The scattering parameter of the finite-range potential r²(1 − r⁶) in two dimensions, |m| = 1, bounded by its Born series

In the continuum in two dimensions, H = −∇² + g v(r) (ħ = 1, mass ½), with v(r) = r²(1 − r⁶) for r < 1 and v = 0 beyond. At zero energy and |m| = 1 the radial function R approaches r − a/r. How tightly do N Born terms confine a at g = 100 and g = −10.1, and what changes with |m| = 2?

Bounds are rounded outwards (lower ones down, upper ones up), as is the limit on the eigenvalues x, but coefficients in formulas go to the nearest. Percentages, except shares of μ, come from the printed numbers.

Expand R/r = Σ(−g)ⁿfₙ from the free solution f₀ = 1. Later orders are bounded and solve −fₙ₊₁″ − 3fₙ₊₁′/r = v fₙ with fₙ₊₁′(1) = −2fₙ₊₁(1). Then a = m₀g − m₁g² + m₂g³ − …, with mₙ = fₙ₊₁(1).

v f₀ = r² − r⁸
f₁ = 3/40 − r⁴/24 + r¹⁰/120
m₀ = 1/24 ≈ 0.04166667
v f₁ = 3r²/40 − r⁶/24 − 3r⁸/40 + r¹²/20 − r¹⁸/120
f₂ = 103/22400 − r⁴/320 + r⁸/1920 + r¹⁰/1600 − r¹⁴/4480 + r²⁰/52800
m₁ = 17/7040 ≈ 0.002414773
v f₂ = 103r²/22400 − r⁶/320 − 103r⁸/22400 + r¹⁰/1920 + 3r¹²/800 − r¹⁶/1344 − r¹⁸/1600 + 179r²²/739200 − r²⁸/52800
f₃ = 145627/532224000 − 103r⁴/537600 + r⁸/25600 + 103r¹⁰/2688000 − r¹²/322560 − 3r¹⁴/179200 + r¹⁸/483840 + r²⁰/704000 − 179r²⁴/461260800 + r³⁰/50688000
m₂ = 43877/307507200 ≈ 0.0001426861
m₃ ≈ 8.448155×10⁻⁶, m₄ ≈ 5.003158×10⁻⁷, m₅ ≈ 2.963050×10⁻⁸, m₆ ≈ 1.754830×10⁻⁹

These are moments of a positive measure μ on the eigenvalues x of the Birman–Schwinger kernel K = √v (−∇²)⁻¹ √v, and a = ∫ g dμ/(1 + gx). Here Tr K = 3/40 = 0.075, which exceeds each x, so 0 < x < 1/13.3. For g > −13.3, Jensen's inequality for dμ shows that (g/24)/(1 + 51g/880) is below a for repulsion and above it for attraction. For x dμ it gives a ≤ g/24 − (17g²/7040)/(1 + 2581g/43680). For (1 − 13.3x)dμ, whose mean is (m₁ − 13.3m₂)/(m₀ − 13.3m₁) ≈ 0.0541400, it gives a ≥ 0.0341155g/(1 + 0.0541400g) + 0.00755121g/(1 + 10g/133). With m₀m₂ − m₁² = 1853/16236380160, m₀m₃ − m₁m₂ ≈ 7.4520×10⁻⁹ and m₁m₃ − m₂² ≈ 4.1054×10⁻¹¹, the two-point Gauss rule sharpens the first formula to (g/24 + 0.000305888g²)/(1 + 0.0652959g + 0.000359726g²). Decimals are shown rounded, while these formulas, the Born sums and the bounds use unrounded ones. The tables use such rules for N moments, fixing nodes at the ends of the range as needed (Radau, Lobatto), and gaps are relative to a as found by direct integration.

At g = 100 the series diverges, its radius being below m₀/m₁ ≈ 17.25:
N | Born sum | lower | upper | gap
1 | 4.167 | 0.489 | 4.17 | 566%
2 | −19.98 | 0.613 | 1.333 | 111%
3 | 122.7 | 0.620 | 0.672 | 8.0%
4 | −722.1 | 0.64937 | 0.668 | 2.9%
5 | 4281 | 0.64951 | 0.65047 | 0.15%
6 | −25350 | 0.6502839 | 0.65044 | 0.024%
7 | 150100 | 0.6502849 | 0.65029178 | 0.0011%
Direct integration (uncertified) gives 0.65029109, so the upper bound has 95% of the slack at N = 4. The hard sphere's a ≤ 1 beats the upper bound up to N = 2.

At g = −10.1 the sector has no bound state, since 10.1 < 13.3:
N | Born sum | lower | upper | gap
1 | −0.4208 | −1.75 | −0.42 | 129%
2 | −0.6672 | −1.45 | −1.014 | 42%
3 | −0.8142 | −1.078 | −1.0317 | 4.5%
4 | −0.9021 | −1.0363 | −1.032932 | 0.33%
5 | −0.9547 | −1.032976 | −1.03294268 | 0.0032%
Direct integration (uncertified) gives −1.03294292, so the four-term sum misses by 13% and the Gauss rule by 0.0011%.

With |m| = 2, R approaches r² − a/r², R/r² = Σ(−g)ⁿfₙ, f₀ = 1 and −fₙ₊₁″ − 5fₙ₊₁′/r = v fₙ with fₙ₊₁′(1) = −4fₙ₊₁(1):
v f₀ = r² − r⁸
f₁ = 3/80 − r⁴/32 + r¹⁰/140
m₀ = 3/224 ≈ 0.01339286
v f₁ = 3r²/80 − r⁶/32 − 3r⁸/80 + 43r¹²/1120 − r¹⁸/140
f₂ = 1287/1254400 − 3r⁴/2560 + r⁸/3072 + 3r¹⁰/11200 − 43r¹⁴/282240 + r²⁰/67200
m₁ = 5/16128 ≈ 0.0003100198
m₂ = 95495/12610633728, m₃ ≈ 1.866799×10⁻⁷
Now Tr K = 3/80 = 0.0375 and Tr K² = 81/125440 ≈ 0.00064573, so 0 < x < 1/39. For g > −39, 0.00232504g/(1 + 0.0112814g) + 0.0110678g/(1 + g/39) ≤ a ≤ 3g/224 − (5g²/16128)/(1 + 57297g/2345728). At g = 100 that is 0.4197 ≤ a ≤ 0.4388, around the integrated 0.42901, a gap of 4.5% instead of 8.0%. The Gauss rule (3g/224 + 0.0000749644g²)/(1 + 0.0287455g + 0.0000999858g²) gives a ≥ 0.42855. Numerically, the largest x is 1/40.47 instead of 1/16.89, and its share of μ 92% instead of 98%.